Two electrons and a fixed charge of −1 in a cavity of radius 8: a lower bound from the local energy, built term by term

Electrons 1 and 2 move around a fixed centre of charge −1. Their distances from it are a and b, and from each other u, and ∇ acts on the coordinates of both. A hard wall confines them to a ≤ 8 and b ≤ 8. E is the ground-state energy. In atomic units
  H = −∇²/2 + V, with V = 1/a + 1/b + 1/u.
A large variational calculation gives E ≈ 0.793612 (computed). The task is to prove a lower bound without a basis set.

Use Hylleraas's coordinates s = a + b, t = a − b and u. Let p = ab, and let c = (a² + b² − u²)/(2ab) be the cosine of the angle at the centre. So V = 1/u + s/p, and the configurations are |t| ≤ u ≤ s, with a ≤ 8 and b ≤ 8. The lowest state is unique and has no nodes, so it is a function of s, t and u that is even in t. With Δ = ∇²,
  |∇s|² = 2, |∇t|² = 2, |∇u|² = 2, ∇s·∇t = 0, ∇s·∇u = s(1 − c)/u, ∇t·∇u = t(1 + c)/u, Δs = 2s/p, Δt = −2t/p, Δu = 4/u.

The local energy of φ = exp(−S) is
  W = Hφ/φ = V + ΔS/2 − |∇S|²/2.
For any state ψ of this form, integration by parts gives ⟨ψ|H − W|ψ⟩ = ∫|∇ψ − ψ∇φ/φ|²/2 ≥ 0, so E ≥ inf W (Barta's inequality). Here S must be finite inside the region. It may have cusps, but no kink across a surface, which would add a delta function to W. W is concave in the coefficients of S, so optimizing them is a convex problem with one constraint for each configuration, and only a few constraints are active. Adding a multiple of f to S changes W at the rate Δf/2 − ∇S·∇f. It can raise the best bound by at most its coefficient times the sum of these rates, weighted by the active constraints' Lagrange multipliers. Limits are for ε → 0⁺. Where W diverges, the constraint is that its leading coefficient is not negative, and the rates are those of that coefficient. The rates use the printed coefficients. Multipliers and optimized values are only computed. The multipliers add up to 1, apart from those where W diverges, and negligible ones are left out. “Proved” means that W ≥ the bound, with its denominators cleared, was verified rigorously for all configurations by Bernstein subdivision. Proved bounds are rounded down, and the gaps and their percentages come from the bounds and E as printed.

Start with S = αs + βu + γ(ln(64 − a²) + ln(64 − b²)), for which
  W = (2β + 1)/u − β² + (α + 1)s/p − 3γ/(64 − a²) − 2γa²/(64 − a²)² − 3γ/(64 − b²) − 2γb²/(64 − b²)² − (α − γa/(64 − a²) − γb/(64 − b²))² − (γb/(64 − b²) − γa/(64 − a²))² − βs(1 − c)(α − γa/(64 − a²) − γb/(64 − b²))/u − βt(1 + c)(γb/(64 − b²) − γa/(64 − a²))/u.
With γ = −1, β = −0.15 and α = 0.01, E ≥ 0.675 is proved, which leaves a gap of 0.12 to the computed E.
At the optimum, the active constraints are:
  (1) s = 10.7, t = 0, u = 9 (115° apart as seen from the centre): multiplier 1
  (2) s = 8, t = 8 − ε, u = 8 (electron 2 at the centre, electron 1 at the wall, in line on opposite sides of the centre): ε²W → −2γ² − 2γ, multiplier 0.074
Constraint (1) lies on t = 0, where
  W = −β²(s² − u²)/s² + 4(α + 1)/s + (2β + 1)/u − 24γ/(256 − s²) − 16γs²/(256 − s²)² − (α + βu/s − 4γs/(256 − s²))².

Each new term comes from a scan of simple ones, with constants sized from the variational wave function. Every candidate in turn is added, with all the coefficients roughly optimized, and one is picked by how much of the gap it closes, with a penalty for a long Δf. The other candidates shown are sampled afterwards, favouring those that gain, but leaving out any that beat it or nearly tie. Pairs of the candidates shown are tried too, though some may be skipped. A pair is kept only if it looks clearly better than those tried that include the term picked and have no tiny coefficient. The search also tries dropping a term that it added earlier, or changing any constant in it. These tries are reported only when they are adopted.

Round 1. About 90 candidates are tried for a term δf, including these:
  f = u²/(300 + s²), Δf = 12/(300 + s²) − 8s²(1 − c)/(300 + s²)² − 4u²/(300 + s²)² − 4s²u²/(p(300 + s²)²) + 16s²u²/(300 + s²)³.
  f = ln(5 + a) + ln(5 + b), Δf = 2/(a(5 + a)) − 1/(5 + a)² + 2/(b(5 + b)) − 1/(5 + b)².
  f = ln(10 + s), Δf = 2s/(p(10 + s)) − 2/(10 + s)².
  f = a³ + b³, Δf = 12s.
  f = ln(3 + s), Δf = 2s/(p(3 + s)) − 2/(3 + s)².
  f = t²u/s², Δf = 4t²(1 + 2c)/(s²u) + 4u/s² + 12t²u/s⁴ − 8t²u/(s²p).
With all the coefficients optimized again:
  f | rates at (1), (2) | weighted sum | best δ | bound
  u²/(300 + s²) | 0.00099, 0 | 0.00099 | 1.8 | 0.677
  ln(5 + a) + ln(5 + b) | −0.0092, 0 | −0.0092 | −8.5 | 0.754
  ln(10 + s) | −0.0023, 0 | −0.0023 | −18 | 0.716
  a³ + b³ | 32, 0 | 32 | 0.0032 | 0.747
  ln(3 + s) | −0.0052, 0 | −0.0052 | −3.9 | 0.696
  t²u/s² | 0.16, 0 | 0.16 | 0.24 | 0.712
Keep ln(5 + a) + ln(5 + b), so that S = αs + βu + γ(ln(64 − a²) + ln(64 − b²)) + δ(ln(5 + a) + ln(5 + b)).
With δ = −8.5, γ = −1, β = −0.14 and α = 0.81, E ≥ 0.753 is proved, which leaves a gap of 0.041.
At the optimum, the active constraints are:
  (1) s = 11.3, t = 0, u = 9 (106° apart as seen from the centre): multiplier 0.91
  (2) s = 6.9, t = 4.6, u = 6.9 (in line on opposite sides of the centre): multiplier 0.09
  (3) s = 8, t = 8 − ε, u = 8 (electron 2 at the centre, electron 1 at the wall, in line on opposite sides of the centre): ε²W → −2γ² − 2γ, multiplier 0.067

Round 2. About 80 candidates are tried for a term ηf, including these:
  f = su, Δf = 2s(3 − c)/u + 2su/p.
  f = u/(3 + s), Δf = 4/(u(3 + s)) − 2s(1 − c)/(u(3 + s)²) − 2su/(p(3 + s)²) + 4u/(3 + s)³.
  f = t²/(30 + s²), Δf = 4/(30 + s²) − 4t²/(p(30 + s²)) − 4t²/(30 + s²)² − 4s²t²/(p(30 + s²)²) + 16s²t²/(30 + s²)³.
  f = a³ + b³.
  f = t⁴, Δf = 24t² − 8t⁴/p.
  f = t²/(30 + u)², Δf = 4/(30 + u)² − 4t²/(p(30 + u)²) − 8t²(2 + c)/(u(30 + u)³) + 12t²/(30 + u)⁴.
  f = ln(30 + u²), Δf = 12/(30 + u²) − 8u²/(30 + u²)².
With all the coefficients optimized again:
  f | rates at (1), (2), (3) | weighted sum | best η | bound
  su | −0.65, 17, 0 | 0.94 | 0.0059 | 0.758
  u/(3 + s) | −0.00042, −0.037, 0 | −0.0037 | −0.97 | 0.757
  t²/(30 + s²) | 0.013, −0.23, 0 | −0.0089 | −0.31 | 0.756
  a³ + b³ | 19, 19, 0 | 19 | 0.00098 | 0.766
  t⁴ | 0, −380, 0 | −34 | −0.00021 | 0.756
  t²/(30 + u)² | 0.0013, −0.010, 0 | 0.00028 | 7.7 | 0.755
  ln(30 + u²) | −0.021, 0.12, 0 | −0.0083 | −1.2 | 0.760
Keep a³ + b³, so that S = αs + βu + γ(ln(64 − a²) + ln(64 − b²)) + δ(ln(5 + a) + ln(5 + b)) + η(a³ + b³).
With η = 0.001, δ = −7, γ = −0.99, β = −0.11 and α = 0.572, E ≥ 0.765 is proved, which leaves a gap of 0.029.
At the optimum, the active constraints are:
  (1) s = 10, t = 0, u = 10 (in line on opposite sides of the centre): multiplier 0.669
  (2) s = 8.2, t = 3.3, u = 8.2 (in line on opposite sides of the centre): multiplier 0.2
  (3) s = 14.2, t = 0, u = 6.6 (55° apart as seen from the centre): multiplier 0.13
  (4) s = 15.64, t = 0, u = 3 (22° apart as seen from the centre): multiplier 0.001
Constraint (1) lies on s = u, t = 0, where
  W = (4α + 2β + 5)/u + 6ηu − 24γ/(256 − u²) − 16γu²/(256 − u²)² + 4δ/(u(5 + 0.5u)) − δ/(5 + 0.5u)² − (α + β + 0.75ηu² − 4γu/(256 − u²) + δ/(5 + 0.5u))².

Round 3. About 80 candidates are tried for a term ζf, including these:
  f = u²/(3 + s)³, Δf = 12/(3 + s)³ − 12s(1 − c)/(3 + s)⁴ − 6su²/(p(3 + s)⁴) + 24u²/(3 + s)⁵.
  f = s²u, Δf = 4s²(2 − c)/u + 4u + 4s²u/p.
  f = u²/(30 + s²), Δf = 12/(30 + s²) − 8s²(1 − c)/(30 + s²)² − 4u²/(30 + s²)² − 4s²u²/(p(30 + s²)²) + 16s²u²/(30 + s²)³.
  f = u/(10 + s)², Δf = 4/(u(10 + s)²) − 4s(1 − c)/(u(10 + s)³) − 4su/(p(10 + s)³) + 12u/(10 + s)⁴.
  f = u²/s, Δf = 4(2 + c)/s + 4u²/s³ − 2u²/(sp).
One more from the sample is left out, because its weighted sum of rates is unreliable.
With all the coefficients optimized again:
  f | rates at (1), (2), (3), (4) | weighted sum | best ζ | bound
  u²/(3 + s)³ | −0.0022, −0.0050, 0.0018, 0.0016 | −0.0022 | −9.9 | 0.7803
  s²u | 110, 160, −450, −1300 | 46 | 0.000077 | 0.7680
  u²/(30 + s²) | −0.030, −0.033, 0.019, 0.020 | −0.024 | −0.72 | 0.7738
  u/(10 + s)² | −0.00063, −0.0010, 0.00084, 0.0020 | −0.00051 | −43 | 0.7798
  u²/s | −0.18, 0.0037, 0.0042, 0.037 | −0.12 | −0.093 | 0.7706
Keep u²/(3 + s)³, so that S = αs + βu + γ(ln(64 − a²) + ln(64 − b²)) + δ(ln(5 + a) + ln(5 + b)) + η(a³ + b³) + ζu²/(3 + s)³.
With ζ = −10, η = 0.0015, δ = −6.4, γ = −0.999, β = −0.064 and α = 0.415, E ≥ 0.7801 is proved, which leaves a gap of 0.014.
At the optimum, the active constraints are:
  (1) s = 12.7, t = 0, u = 10 (104° apart as seen from the centre): multiplier 0.3691
  (2) s = 9.8, t = 2.4, u = 8.7 (123° apart as seen from the centre): multiplier 0.37
  (3) s = 7.3, t = 0, u = 6 (111° apart as seen from the centre): multiplier 0.26
  (4) s = 15.8, t = 0, u = 3 (22° apart as seen from the centre): multiplier 0.0009

Round 4. About 80 candidates are tried for a term κf, including these:
  f = t²/(3 + u), Δf = 4/(3 + u) − 4t²/(p(3 + u)) − 4t²(2 + c)/(u(3 + u)²) + 4t²/(3 + u)³.
  f = t⁴/(3 + s)³, Δf = 24t²/(3 + s)³ − 8t⁴/(p(3 + s)³) − 6st⁴/(p(3 + s)⁴) + 24t⁴/(3 + s)⁵.
  f = u³/s², Δf = 12u(1 + c)/s² + 12u³/s⁴ − 4u³/(s²p).
  f = u²/s.
With all the coefficients optimized again:
  f | rates at (1), (2), (3), (4) | weighted sum | best κ | bound
  t²/(3 + u) | 0.15, −0.099, 0.22, 0.33 | 0.076 | 0.0066 | 0.7806
  t⁴/(3 + s)³ | 0, 0.016, 0, 0 | 0.0059 | no gain (meaning under about 1% of what is left to gain)
  u³/s² | −0.14, −0.026, 0.70, 0.015 | 0.12 | 0.020 | 0.7817
  u²/s | −0.34, −0.023, 0.68, −0.31 | 0.043 | 0.044 | 0.7815
Keep u³/s², so that S = αs + βu + γ(ln(64 − a²) + ln(64 − b²)) + δ(ln(5 + a) + ln(5 + b)) + η(a³ + b³) + ζu²/(3 + s)³ + κu³/s².
With κ = 0.02, ζ = −12, η = 0.0015, δ = −6.3, γ = −0.996, β = −0.103 and α = 0.423, E ≥ 0.7813 is proved, which leaves a gap of 0.012.
At the optimum, the active constraints are:
  (1) s = 11.3, t = 0, u = 9.5 (114° apart as seen from the centre): multiplier 0.55
  (2) s = 10.2, t = 3, u = 10.2 (in line on opposite sides of the centre): multiplier 0.25
  (3) s = 6.5, t = 0, u = 4.9 (98° apart as seen from the centre): multiplier 0.18
  (4) s = 15.2, t = 0, u = 4.9 (38° apart as seen from the centre): multiplier 0.02

Round 5. About 40 candidates are tried for a term νf, including these:
  f = t²/(3 + u).
  f = u/(3 + s).
  f = s²u.
  f = ln(5 + s + u), Δf = 4/(u(5 + s + u)) + 2s/(p(5 + s + u)) − 4/(5 + s + u)² − 2s(1 − c)/(u(5 + s + u)²).
  f = ln(20 + s + u), Δf = 4/(u(20 + s + u)) + 2s/(p(20 + s + u)) − 4/(20 + s + u)² − 2s(1 − c)/(u(20 + s + u)²).
With all the coefficients optimized again:
  f | rates at (1), (2), (3), (4) | weighted sum | best ν | bound
  t²/(3 + u) | 0.16, −0.26, 0.25, 0.25 | 0.073 | 0.0087 | 0.7821
  u/(3 + s) | −0.0043, −0.021, 0.035, 0.015 | −0.0010 | −0.95 | 0.7825
  s²u | 0.60, 22, 140, −940 | 12 | 0.000018 | 0.7819
  ln(5 + s + u) | −0.0181, −0.0191, 0.111, −0.241 | 0.00043 | no gain
  ln(20 + s + u) | −0.0102, −0.0105, 0.0613, −0.150 | −0.00020 | no gain
Some of their pairs, including the one that looked best, as νf + τg:
  f | g | best ν, τ | bound
  t²/(3 + u) | s²u | 0.055, 0.00014 | 0.7843
  u/(3 + s) | ln(5 + s + u) | −1.6, 0.43 | 0.7834
  s²u | ln(5 + s + u) | 0.000057, 0.45 | 0.7825
  u/(3 + s) | s²u | −1.3, −0.000025 | 0.7827
Keep t²/(3 + u) and s²u, so that S = αs + βu + γ(ln(64 − a²) + ln(64 − b²)) + δ(ln(5 + a) + ln(5 + b)) + η(a³ + b³) + ζu²/(3 + s)³ + κu³/s² + νt²/(3 + u) + τs²u.
With τ = 0.00014, ν = 0.05, κ = 0.03, ζ = −11, η = 0.0012, δ = −5.85, γ = −0.999, β = −0.171 and α = 0.4147, E ≥ 0.784 is proved, which leaves a gap of 0.0096.

In all, S = 0.4147s − 0.171u − 0.999(ln(64 − a²) + ln(64 − b²)) − 5.85(ln(5 + a) + ln(5 + b)) + 0.0012(a³ + b³) − 11u²/(3 + s)³ + 0.03u³/s² + 0.05t²/(3 + u) + 0.00014s²u
gives E ≥ 0.784. The gap is 8.1% of the first one. Optimized, all the terms give 0.7843, and leaving out one that was added earlier would give:
  without ln(5 + a) + ln(5 + b): 0.7766
  without a³ + b³: 0.7753
  without u²/(3 + s)³: 0.7797
  without u³/s²: 0.7809
  without t²/(3 + u): 0.7819